9 particles with the Riesz repulsion 1/r² in a periodic 3D cell

9 identical classical particles lie in a periodic cell of volume 9, which is a cube. They and their images interact by v(r) = 1/r², in a uniform neutralizing background. Enclose e₀, the least value of the energy per particle e.

Bounds, including those on the frustration, are rounded outwards (lower ones down, upper ones up). Gaps come from the printed bounds.

The edges are 2.08, 2.08, 2.08, and the wave exp(2πik·x) with indices (n₁ n₂ n₃) has k² = q/4.327, where q = n₁² + n₂² + n₃². Take Ewald's split v = s + w with s = ∫ exp(−τr²) dτ over τ > π, and let a hat denote the Fourier transform. Then e = b + ½ Σ s(r) + ½ Σ m ŵ(k). The first sum is over a particle's partners and images, averaged over particles, and the second over k ≠ 0, with m = |Σ exp(2πik·x)|²/81. The constant is b = [−ŝ(0) − w(0)]/2 = −4.71239. Both sums are nonnegative, so e₀ ≥ −4.713.

A Bravais lattice fits if its reciprocal basis has integer indices with determinant ±9. The best found are:
basis | q | first three r (partners) | ½ Σ s | ½ Σ m ŵ | e, at most
(1 0 2) (2 −1 0) (0 2 −1) | 5, 5, 5 | 1.059 (6), 1.201 (2), 1.266 (6) | 0.0986 | 0.0875 | −4.5262
(1 1 1) (1 −2 1) (1 1 −2) | 3, 6, 6 | 0.981 (6), 1.201 (2), 1.55 (12) | 0.1611 | 0.1684 | −4.382
(1 −1 −1) (1 0 2) (1 2 −1) | 3, 5, 6 | 0.865 (2), 0.981 (2), 1.178 (2) | 0.196 | 0.179 | −4.337
(1 0 1) (1 −1 −2) (2 2 −1) | 2, 6, 9 | 0.767 (2), 0.953 (2), 0.981 (2) | 0.3852 | 0.4294 | −3.897
None of 304 numerical descents beats the first.

Following Delsarte and Yudin, move a function g(x) = Σ g_k cos(2πk·x)/9 from the first sum to the second. Both stay nonnegative if g lies below s summed over images and g_k ≥ −ŵ(k), and the bound rises by [g₀ − g(0)]/2. Linear programs find g, and Taylor bounds on boxes prove the inequality. Gaps are relative to the 0.186 between b and the upper bound. Unused waves have g_k = 0, so their ½ Σ m ŵ is dropped, which is listed for the best trial on the same scale. The relaxed (dual) optimum can give an unused wave an impossible m ≤ −0.002, and the first with k² < 5.5 is named.
q up to | waves | lower bound | gap | dropped | violated | seconds
1 | 6 | −4.665 | 75% | 47% | m(1 1 0) = −0.19 | 0.1
3 | 26 | −4.6242 | 53% | 47% | m(2 0 0) = −0.18 | 0.1
5 | 56 | −4.5686 | 23% | 14% | m(2 2 1) = −0.058 | 0.1
10 | 146 | −4.5365 | 5.5% | 0.23% | m(2 2 2) = −0.27 | 0.1
14 | 250 | −4.5323 | 3.3% | under 0.1% | – | 0.5
21 | 436 | −4.5322 | 3.2% | under 0.1% | – | 0.2
So −4.5322 ≤ e₀ ≤ −4.5262.

Some waves of the best certificate, with m averaged over those related by symmetry (uncertified; 0 means zero within the solvers' tolerance):
indices | number | q | k | ŵ | ŵ + g_k | m, relaxed | m, trial
(1 0 0) | 6 | 1 | 0.481 | 1.49 | 1.65 | 0 | 0
(1 1 0) | 12 | 2 | 0.680 | 0.408 | 0.434 | 0 | 0
(1 1 1) | 8 | 3 | 0.833 | 0.139 | 0.116 | 0 | 0
(2 0 0) | 6 | 4 | 0.961 | 0.0521 | 0.016 | 0 | 0
(2 1 0) | 24 | 5 | 1.075 | 0.0206 | 0 | 0.24 | 0.25
(2 1 1) | 24 | 6 | 1.178 | 0.00843 | 0 | 0.25 | 0.25
(2 2 0) | 12 | 8 | 1.360 | 0.00151 | 0 | 0.11 | 0
(2 2 1) | 24 | 9 | 1.442 | 0.000654 | 0.0031 | 0 | 0
(3 0 0) | 6 | 9 | 1.442 | 0.000654 | 0.0023 | 0 | 0
Over all waves, and from unrounded values, the trial's ½ Σ (ŵ + g_k) m is under 1% of the gap, and its pairs' s − g is the rest.

The infinite fcc crystal has e = −4.53718. This cell provably frustrates it, by between 0.0049 and 0.011 per particle.